A ring of 18 squares around 1/3 of a flux quantum

· A · · B ·
· C D E F G
H I ○ ○ J ·
K L M N O ·
P Q R · · ·

A flux f = 1/3 threads the hole ○, and the lettered unit squares are field-free, with Neumann walls. Bound the lowest eigenvalue λ₁ of the continuum magnetic Laplacian.

Bounds, including those on the difference between two levels, are rounded outwards (lower ones down, upper ones up). Gaps and that difference come from the printed bounds.

For an upper bound, let ψ have constant modulus, and let its phase change only across the strips from the hole to the outside: D, E, J and N of length 1; HI and MR of length 2. They add like resistors, to Σ1/length = 5, so λ₁ ≤ (2π/3)²/(18×5) ≤ 0.0488.

From below, split ψ into its means on the squares and a remainder, which costs at least π². That gives 1/λ₁ ≤ 1/a + 1/π², where a is the lowest level of the squares' graph Laplacian, with the phase 2π/3 on LM and QR. Less 0.0247, that matrix has these Gaussian pivots:

square | neighbours | diagonal | pivot
A | C | 0.9753 | 0.975
B | F | 0.9753 | 0.975
C | A D I | 2.9753 | 1.950
D | C E | 1.9753 | 1.462
E | D F | 1.9753 | 1.292
F | B E G J | 3.9753 | 2.176
G | F | 0.9753 | 0.516
H | I K | 1.9753 | 1.975
I | C H L | 2.9753 | 1.617
J | F O | 1.9753 | 1.072
K | H L P | 2.9753 | 2.305
L | I K M Q | 3.9753 | 2.578
M | L N R | 2.9753 | 2.587
N | M O | 1.9753 | 1.589
O | J N | 1.9753 | 0.413
P | K Q | 1.9753 | 1.379
Q | L P R | 2.9753 | 1.312
R | M Q | 1.9753 | 0.00063

All 18 are positive, so a > 0.0247 and λ₁ ≥ 0.0246. On Crouzeix–Raviart triangles of diameter h:

h | edges | Liu's bound | linear Ritz | gap/Ritz | time
1 | 123 | 0.0274 | 0.0352 | 22% | 10 ms
1/2 | 462 | 0.0294 | 0.0326 | 9.8% | 30 ms
1/4 | 1788 | 0.0302 | 0.0316 | 4.4% | 60 ms
1/8 | 7032 | 0.03063 | 0.03113 | 1.6% | 0.2 s

Given Liu's bound on a higher level, Lehmann–Goerisch with quartic elements encloses two.

f | graph bound | given | λ₁ | λ₂ | strips' bound
1/12 | 0.00160 | λ₃ ≥ 0.378 | 0.002011 to 0.002013 | 0.1861 to 0.1862 | π²/3240 ≤ 0.00305
1/6 | 0.00639 | λ₃ ≥ 0.394 | 0.007993 to 0.007994 | 0.1689 to 0.1691 | π²/810 ≤ 0.0122
1/4 | 0.0141 | λ₃ ≥ 0.414 | 0.01775 to 0.01776 | 0.1463 to 0.1465 | π²/360 ≤ 0.0275
1/3 | 0.0246 | λ₃ ≥ 0.433 | 0.03087 to 0.03088 | 0.1222 to 0.1223 | 2π²/405 ≤ 0.0488
5/12 | 0.0366 | λ₃ ≥ 0.447 | 0.04604 to 0.04605 | 0.09986 to 0.09987 | 5π²/648 ≤ 0.0762
1/2 | 0.0443 | λ₃ ≥ 0.453 | 0.05593 to 0.05594 | 0.08746 to 0.08747 | π²/90 ≤ 0.110

At f = 1/2 they avoid crossing by 0.0315 to 0.0316, and the lower quartic state has these probabilities, in percent and uncertified:

   ·  6.8    ·    ·  0.2    ·
   ·  6.8  3.9  1.1  0.1 <0.1
 9.7  8.5    ○    ○  0.3    ·
10.3  9.4  7.6  4.2  1.7    ·
10.7  9.9  8.8    ·    ·    ·